A quantum dot of 17 unit cubes in two layers

Layer 1:
· A B ·
· C D ·
E F G ·
H I · ·

Layer 2:
· J · ·
· K L M
N O P Q
· · · ·

Layers are stacked along z, with x to the right and y up the page. Bound the lowest eigenvalue λ of the continuum −∇² in the union of A to Q, with ψ = 0 on its surface. Where is the coarse lower bound's slack?

Bounds are rounded outwards (lower ones down, upper ones up). Gaps come from the printed bounds.

Enlarging the dot lowers λ, so the enclosing 4×4×2 box gives λ ≥ π²(1/16 + 1/16 + 1/4) ≥ 3.701. The ball of the same volume 17, with a radius just under 1.5951, lies lower too (Faber–Krahn), so λ ≥ π²/1.5951² ≥ 3.879. Along a wall-to-wall chord of length ℓ, the kinetic energy is at least π²/ℓ² per unit probability. Summed over the axis-parallel chords through a point, 1/ℓ² is 1/16 + 1/9 + 1/4 = 61/144 in F and O; 1/9 + 1/9 + 1/4 = 17/36 in G and K; 1/16 + 1/4 + 1/4 = 9/16 in A, C and P; 1/9 + 1/4 + 1/4 = 11/18 in D, E and L; 1/16 + 1/4 + 1 = 21/16 in I, N and Q; 1/9 + 1/4 + 1 = 49/36 in B, J and M; and no less in H. So λ ≥ 61π²/144 ≥ 4.180.

A plane section, which costs at least its own lowest level (certified separately), can replace two of the chords. Each cube then pays for its section and for the chord normal to it.

normal | sections and their lower bounds | a cheapest cube | λ ≥
x | ACFIJKO 3.49; BDGLP 4.69; EHN 9.58; MQ 12.33 | O: 3.49 + π²/16 | 4.10
y | EFGNOPQ 3.49; CDKLM 4.69; ABJ 9.58; HI 12.33 | F: 3.49 + π²/16 | 4.10
z | ABCDEFGHI 3.16; JKLMNOPQ 3.40 | A: 3.16 + π²/4 | 5.62

The inscribed 2×2×2 box CDFGKLOP gives λ ≤ 3π²/4 ≤ 7.403. A better trial state mixes the normalized ground states of four boxes, each extended by zero: u₁ on CDFGKLOP (2×2×2, level 7.403), u₂ on ACFJKO (1×3×2, level 13.44), u₃ on EFGNOP (3×1×2, level 13.44) and u₄ on KLMOPQ (3×2×1, level 13.44). Where they overlap, (∫uᵢuⱼ, ∫∇uᵢ·∇uⱼ) is (0.486, 2.94) for u₁u₂, u₁u₃ and u₁u₄; (0.256, 1.20) for u₂u₃; (0.174, 0.812) for u₂u₄; (0.219, 1.11) for u₃u₄. These are rounded to the safe side, and ψ = 10u₁ + u₂ + u₃ + u₄ has ∫ψ² ≥ 133.458 and ∫|∇ψ|² ≤ 963.264, so λ ≤ 7.218.

Hersch's method gives each shared face its own number p, and adds p∫ψ² over that face to the energy on one side and −p∫ψ² on the other, which changes nothing in total. Each cube then separates into intervals with these Robin coefficients at their ends (∞ at walls), and λ is at least the lowest cube's level. The table gives each interval's two coefficients and its ground state, with rounded constants and coordinates measured within the cube, and adds up the exact levels, each rounded down.

cube | x ends: ground state | y | z | level ≥
A | (∞, 0.7): sin(1.92x) | (−1.4, ∞): sinh(1.14(1−y)) | (∞, 0.9): sin(1.99z) | 3.68 − 1.31 + 3.97 = 6.34
B | (−0.7, ∞): sin(0.921(1−x)) | (−2.2, ∞): sinh(2.14(1−y)) | (∞, ∞): sin(πz) | 0.84 − 4.58 + 9.86 = 6.12
C | (∞, 0.1): sin(1.63x) | (−0.1, 1.4): sin(0.892(1−y) + 0.57) | (∞, 0.1): sin(1.63z) | 2.66 + 0.79 + 2.66 = 6.11
D | (−0.1, ∞): sin(1.50(1−x)) | (0.1, 2.2): sin(1.17(1−y) + 0.49) | (∞, 0): sin(πz/2) | 2.26 + 1.36 + 2.46 = 6.08
E | (∞, −1.8): sinh(1.68x) | (2, ∞): sin(2.29(1−y)) | (∞, 0.7): sin(1.92z) | −2.82 + 5.23 + 3.68 = 6.09
F | (1.8, 0.3): cos(1.22x − 0.98) | (2.8, 0.1): sin(1.24y + 0.42) | (∞, 0.3): sin(1.74z) | 1.48 + 1.52 + 3.03 = 6.03
G | (−0.3, ∞): sin(1.35(1−x)) | (∞, −0.1): sin(1.50y) | (∞, −0.2): sin(1.43z) | 1.82 + 2.26 + 2.05 = 6.13
H | (∞, −1): x | (∞, −2): sinh(1.92y) | (∞, ∞): sin(πz) | −3.67 + 9.86 = 6.19
I | (1, ∞): sin(2.03(1−x)) | (∞, −2.8): sinh(2.78y) | (∞, ∞): sin(πz) | 4.11 − 7.72 + 9.86 = 6.25
J | (∞, ∞): sin(πx) | (−2.1, ∞): sinh(2.03(1−y)) | (−0.9, ∞): sin(0.542(1−z)) | 9.86 − 4.12 + 0.29 = 6.03
K | (∞, 0.3): sin(1.74x) | (−0.2, 2.1): sin(0.940(1−y) + 0.42) | (−0.1, ∞): sin(1.50(1−z)) | 3.03 + 0.88 + 2.26 = 6.17
L | (−0.3, 2.5): sin(0.903(1−x) + 0.35) | (0.2, ∞): sin(1.69(1−y)) | (0, ∞): cos(πz/2) | 0.81 + 2.85 + 2.46 = 6.12
M | (−2.5, ∞): sinh(2.46(1−x)) | (0.1, ∞): sin(1.63(1−y)) | (∞, ∞): sin(πz) | −6.08 + 2.66 + 9.86 = 6.44
N | (∞, −2.2): sinh(2.14x) | (∞, ∞): sin(πy) | (−0.7, ∞): sin(0.921(1−z)) | −4.58 + 9.86 + 0.84 = 6.12
O | (2.2, 0.1): sin(1.17x + 0.49) | (∞, 0.2): sin(1.69y) | (−0.3, ∞): sin(1.35(1−z)) | 1.36 + 2.85 + 1.82 = 6.03
P | (−0.1, 2.5): sin(1.07(1−x) + 0.41) | (∞, −0.2): sin(1.43y) | (0.2, ∞): sin(1.69(1−z)) | 1.15 + 2.05 + 2.85 = 6.05
Q | (−2.5, ∞): sinh(2.46(1−x)) | (∞, −0.1): sin(1.50y) | (∞, ∞): sin(πz) | −6.08 + 2.26 + 9.86 = 6.04

Hence λ ≥ 6.03, set by F, J and O, which beats the planes' 5.62. Subdividing tightens this. Each row below uses the optimal p on its grid for the lower bound, and Rayleigh–Ritz with piecewise triquadratic functions for the upper one. Graded parts grow as 1:3:5 from both ends.

parts per side | numbers p | functions | lower | upper | gap/upper | time
1 | 26 | 55 | 6.10 | 6.67 | 8.5% | 10 ms
2 equal | 308 | 727 | 6.26 | 6.56 | 4.6% | 60 ms
4 equal | 2864 | 7183 | 6.38 | 6.53 | 2.3% | 0.8 s
4 graded | 2864 | 7183 | 6.420 | 6.517 | 1.5% | 0.8 s
6 graded | 10116 | 25895 | 6.461 | 6.511 | 0.77% | 8.1 s

With undivided cubes, the best p makes all 17 levels equal, and their Lagrange multipliers act as probabilities. On the best trial state the 17 inequalities have a total slack of 6.511 − 6.10 ≈ 0.41. The shares, uncertified, are:

cube | multiplier | trial probability | slack
C | 13.4% | 14.2% | 4.4%
F | 14.3% | 13.4% | 27.4%
K | 12.2% | 12.7% | 9.7%
D | 12.1% | 12.3% | 11.2%
L | 11.9% | 11.9% | 10.5%
O | 11.2% | 11.6% | 11.3%
P | 9.9% | 10.5% | 7.8%
G | 8.0% | 9.3% | 1.9%
A | 1.5% | 1.1% | 3.0%
E | 1.4% | 0.7% | 3.4%
B | 0.8% | 0.5% | 2.1%
J | 0.7% | 0.5% | 2.0%
N | 0.7% | 0.4% | 1.2%
M | 0.5% | 0.3% | 1.0%
Q | 0.5% | 0.3% | 0.9%
I | 0.6% | 0.2% | 2.0%
H | 0.3% | 0.1% | 0.2%